The equation of state of the Hubbard model on a chain with triangles, four-rings and five sites per cell

Spin-½ electrons move on an infinite one-dimensional lattice with sites A, B, C, D and E in each cell. Each cell's bonds, with the far end's cell offset in brackets, are of four types:
  α: A–D, A–E, B–D, B–E
  β: C–D, C–E
  γ: D–E
  δ: A–C(1), B–C(1)
Coordination numbers are 3 for A and B, and 4 for C, D and E.

  H = −Σ_bonds t T_ij + Σ_sites U d_i,

with T_ij = Σ_σ (c†_iσ c_jσ + h.c.), n_i = n_i↑ + n_i↓ and d_i = n_i↑ n_i↓. Here t = 1 and U = 12. Let e(n) be the ground-state energy per site at n electrons per site. What do bounds on it prove about the chemical potential, the charge gap at n = 8/5 and phase separation?

Bounds are rounded outwards (lower ones down, upper ones up), and a tiny safety margin can shift even round values. Percentages come from the printed numbers.

Lower bounds come from Anderson's argument. In a symmetry-averaged state equivalent terms have equal means, so one cell of H − μ Σ n_i has the same mean as any cluster operator h with the same total coefficient for each type of term. That mean is at least the lowest level of h over all particle numbers, or the sum of these if several clusters share h. The equivalent sites are A ~ B and D ~ E. The coefficients are optimized on the sites A0 D0 E0 C1 (I) and A0 C0 D0 E0 (II), and then on A0 B0 C0 D0 E0 C1 D1 E1, there with T_ij and S_i·S_j allowed on further pairs (S_i the spin at i), in 4 s a point. Sites are named by position, so B1 is site B of cell 1. Upper bounds are from matrix-product states of bond dimension up to 56. The gap between the two is given relative to the energy that the upper bound gains over uncorrelated sites, filled at random so as to minimize just the on-site terms.

At n = 8/5, with sites numbered from 1 as listed, the coefficients on four sites, at μ = 13.53, round to
  h on I = −2.94(T_12 + T_13)/2 − 0.58 T_23 − 2 T_14 + 20.3 d_1 + 6.76 d_4 + 10.31(d_2 + d_3)/2 − 22.81 n_1 − 7.42 n_4 − 11.47(n_2 + n_3)/2.
  h on II = −1.06(T_13 + T_14)/2 − 2(T_23 + T_24)/2 − 0.42 T_34 + 3.7 d_1 + 5.24 d_2 + 13.69(d_3 + d_4)/2 − 4.25 n_1 − 6.11 n_2 − 15.59(n_3 + n_4)/2.
With 0, 1, 2, … electrons the lowest levels are about 0.00, −23.32, −32.78, −39.20, −44.27, −46.96, −47.326, −47.326, −46.03 on I; 0.00, −9.02, −17.11, −22.80, −27.15, −28.80, −29.819, −29.820, −29.27 on II. The proved minima give e ≥ [−47.3256 − 29.8197 + 13.53 × 8]/5 ≥ 6.2189. A separate certificate, not shown, has less rounded coefficients, and its own minima over all particle numbers give 6.2195.

The table's other lower bounds, including all those on 8 sites, come from separate certificates that are not shown. Unless stated otherwise, what follows uses the better lower bound in each row. Each certificate holds at every density, as a line of slope μ below e(n).
n | lower bound, 4 sites | lower bound, 8 sites | upper bound | uncorrelated sites | gap | the better bound's line
1/5 | −0.7293 | −0.6883 | −0.6634 | 0 | 3.8% | −0.0719 − 3.082n
2/5 | −1.2428 | −1.0968 | −1.0667 | 0 | 2.8% | −0.6488 − 1.12n
4/5 | −1.0974 | −0.8232 | −0.7865 | 0 | 4.7% | −2.4272 + 2.005n
1 | −0.5277 | −0.3251 | −0.3110 | 0 | 4.5% | −6.0221 + 5.697n
6/5 | 1.3678 | 1.6573 | 1.6943 | 2.4000 | 5.2% | −10.9295 + 10.489n
8/5 | 6.2195 | 6.3611 | 6.3968 | 7.2000 | 4.4% | −13.9781 + 12.712n
9/5 | 9.0165 | 9.0550 | 9.0829 | 9.6000 | 5.4% | −16.757 + 14.34n
Exactly, e(0) = 0 and e(2) = 12.

Since e is convex, its slopes on either side of n lie between those of any chords to a lower and a higher density. The best chords give:
  n = 1/5: μ ≥ (−0.6883 − 0)/0.2 ≥ −3.45 and μ ≤ (−1.0667 + 0.6883)/0.2 ≤ −1.89
  n = 2/5: μ ≥ (−1.0968 + 0.6634)/0.2 ≥ −2.17 and μ ≤ (−0.7865 + 1.0968)/0.4 ≤ 0.78
  n = 4/5: μ ≥ (−0.8232 + 1.0667)/0.4 ≥ 0.60 and μ ≤ (−0.3110 + 0.8232)/0.2 ≤ 2.57
  n = 1: μ ≥ (−0.3251 + 0.7865)/0.2 ≥ 2.30 and μ ≤ (1.6943 + 0.3251)/0.2 ≤ 10.10
  n = 6/5: μ ≥ (1.6573 + 0.3110)/0.2 ≥ 9.84 and μ ≤ (6.3968 − 1.6573)/0.4 ≤ 11.85
  n = 8/5: μ ≥ (6.3611 − 1.6943)/0.4 ≥ 11.66 and μ ≤ (9.0829 − 6.3611)/0.2 ≤ 13.61
  n = 9/5: μ ≥ (9.0550 − 6.3968)/0.2 ≥ 13.29 and μ ≤ (12 − 9.0550)/0.2 ≤ 14.73
The charge gap at n = 8/5, the jump of the slope, is at most 13.61 − 11.66 = 1.95. Chords cannot show that it is positive.

If two densities coexist, e is linear between them. That rules out these pairs, and any that enclose them:
  0 and 2/5: mixed with weights 1/2 and 1/2, they have energy at least −0.5484, but e(1/5) ≤ −0.6634;
  1/5 and 4/5: mixed with weights 2/3 and 1/3, they have energy at least −0.7333, but e(2/5) ≤ −1.0667;
  2/5 and 1: mixed with weights 1/3 and 2/3, they have energy at least −0.5824, but e(4/5) ≤ −0.7865;
  4/5 and 6/5: mixed with weights 1/2 and 1/2, they have energy at least 0.4170, but e(1) ≤ −0.3110;
  1 and 8/5: mixed with weights 2/3 and 1/3, they have energy at least 1.9036, but e(6/5) ≤ 1.6943;
  6/5 and 9/5: mixed with weights 1/3 and 2/3, they have energy at least 6.5891, but e(8/5) ≤ 6.3968;
  8/5 and 2: mixed with weights 1/2 and 1/2, they have energy at least 9.1805, but e(9/5) ≤ 9.0829.

At a given μ the density minimizes e − μn. A line a + sn and a trial value Φ of e − μn then require a + (s − μ)n ≤ Φ.
  At μ = 0.5 the state with n = 2/5 reaches −1.2667, so n ≥ (−1.2667 + 0.6488)/(−1.12 − 0.5) ≥ 0.38 and n ≤ (−1.2667 + 2.4272)/(2.005 − 0.5) ≤ 0.78.
  At μ = 4 the state with n = 1 reaches −4.3110, so n ≥ (−4.3110 + 2.4272)/(2.005 − 4) ≥ 0.94 and n ≤ (−4.3110 + 6.0221)/(5.697 − 4) ≤ 1.01.
  At μ = 7.5 the state with n = 1 reaches −7.8110, so n ≥ (−7.8110 + 6.0221)/(5.697 − 7.5) ≥ 0.99 and n ≤ (−7.8110 + 10.9295)/(10.489 − 7.5) ≤ 1.05.
  At μ = 11 the state with n = 6/5 reaches −11.5057, so n ≥ (−11.5057 + 10.9295)/(10.489 − 11) ≥ 1.12 and n ≤ (−11.5057 + 13.9781)/(12.712 − 11) ≤ 1.45.